A copper complex with 9 nuclei, in a field

An electron spin 1/2 has H = 2000 Sᶻ + Σ A S·I (model values, MHz) with 1 × ⁶³Cu (I = 3/2, A = 50) and 8 × ³⁵Cl (I = 3/2, A = 30). Bound the lowest energy E at M = Sᶻ + Σ Iᶻ = −6, 0 and 4.

Bounds are rounded outwards (lower ones down, upper ones up), and the pieces' minima and the coefficients in Hψ/ψ are rounded down. Gains and percentages come from the printed bounds.

A star of bonds has no sign problem, so by Perron–Frobenius each group's total spin K is maximal in the lowest state, K = (3/2, 12). Give each a piece A S·K + βSᶻ − μm, with m = Sᶻ + Kᶻ. These sum to H − μM if Σβ = 2000 + μ, and then E ≥ μM + the sum of their minima. Their lower Breit–Rabi levels are −A/4 − μm − ½√(A²(K+½)² + 2Aβm + β²), or AK/2 ± β/2 − μm in the stretched states m = ±(K+½). With μ = 0, β = (837, 1163) gives E ≥ −458.109 − 765.073 = −1223.182 at every M.

Barta's bound is E ≥ min Hψ/ψ for any ψ > 0, with the off-diagonal elements made negative. View a group as 2K qubits with n up, and take ψ = Π zⁿ. To the diagonal energy, flip-flops add −Σ|A|z(2K − n)/2 with the electron up, and −Σ|A|n/(2z) with it down.

M = −6. The basis state Sᶻ = −1/2, Kᶻ = (3/2, −7) gives E ≤ −(2000 + 50×3/2 − 30×7)/2 = −932.5. With μ = −17 the minima are:
  A = 50, β = 356, at m = 1: −12.5 + 17 − ½√(100² + 35600 + 356²) ≥ −203.067
  A = 30, β = 1627, at m = −15/2: −7.5 − 127.5 − ½√(375² − 732150 + 1627²) ≥ −851.869
So E ≥ −203.067 − 851.869 + 102 = −952.936. With z = (8.6, 4.7), Hψ/ψ is at least:
  electron up, Σn = 7: −1554.5 + 240n₁ + 85.5n₂, least at (0, 7): −956
  electron down, Σn = 8: −782.5 − 27.907n₁ − 18.192n₂, least at (3, 5): −957.181
So E ≥ −957.181 by Barta. Diagonalizing 8 states certifies [−947.2441, −947.2440], with ⟨Kᶻ⟩ ≈ (1.31, −6.82).

M = 0. The basis state Sᶻ = −1/2, Kᶻ = (3/2, −1) gives E ≤ −(2000 + 50×3/2 − 30×1)/2 = −1022.5. With μ = −15 the minima are:
  A = 50, β = 329, at m = 1: −12.5 + 15 − ½√(100² + 32900 + 329²) ≥ −191.885
  A = 30, β = 1656, at m = −3/2: −7.5 − 22.5 − ½√(375² − 149040 + 1656²) ≥ −856.729
So E ≥ −191.885 − 856.729 = −1048.614. With z = (8.45, 8.45), Hψ/ψ is at least:
  electron up, Σn = 13: −2893.25 + 236.25n₁ + 141.75n₂, least at (0, 13): −1050.5
  electron down, Σn = 14: −782.5 − 27.959n₁ − 16.776n₂, least at (3, 11): −1050.913
So E ≥ −1050.913 by Barta. Diagonalizing 8 states certifies [−1041.9176, −1041.9175], with ⟨Kᶻ⟩ ≈ (1.35, −0.86).

M = 4. The basis state Sᶻ = −1/2, Kᶻ = (3/2, 3) gives E ≤ −(2000 + 50×3/2 + 30×3)/2 = −1082.5. With μ = −14 the minima are:
  A = 50, β = 353, at m = 1: −12.5 + 14 − ½√(100² + 35300 + 353²) ≥ −204.601
  A = 30, β = 1633, at m = 5/2: −7.5 + 35 − ½√(375² + 244950 + 1633²) ≥ −846.037
So E ≥ −204.601 − 846.037 − 56 = −1106.638. With z = (9.38, 13.7), Hψ/ψ is at least:
  electron up, Σn = 17: −4853 + 259.5n₁ + 220.5n₂, least at (0, 17): −1104.5
  electron down, Σn = 18: −782.5 − 27.666n₁ − 16.095n₂, least at (3, 15): −1106.923
So E ≥ −1106.923 by Barta. Diagonalizing 8 states certifies [−1100.1553, −1100.1552], with ⟨Kᶻ⟩ ≈ (1.39, 3.10).

Each bound's distance from the upper end of E's enclosure, relative to that end's gain below the basis state. The last two bounds optimize a log ψ that is quadratic in the n's:
M | gain | pieces | Barta | quadratic, lower | quadratic, upper
−6 | 14.744 | 39% | 67% | −948.13 (6.0%) | −947.2354 (0.058%)
0 | 19.4175 | 34% | 46% | −1042.52 (3.1%) | −1041.9141 (0.018%)
4 | 17.6552 | 37% | 38% | −1100.62 (2.6%) | −1100.1529 (0.013%)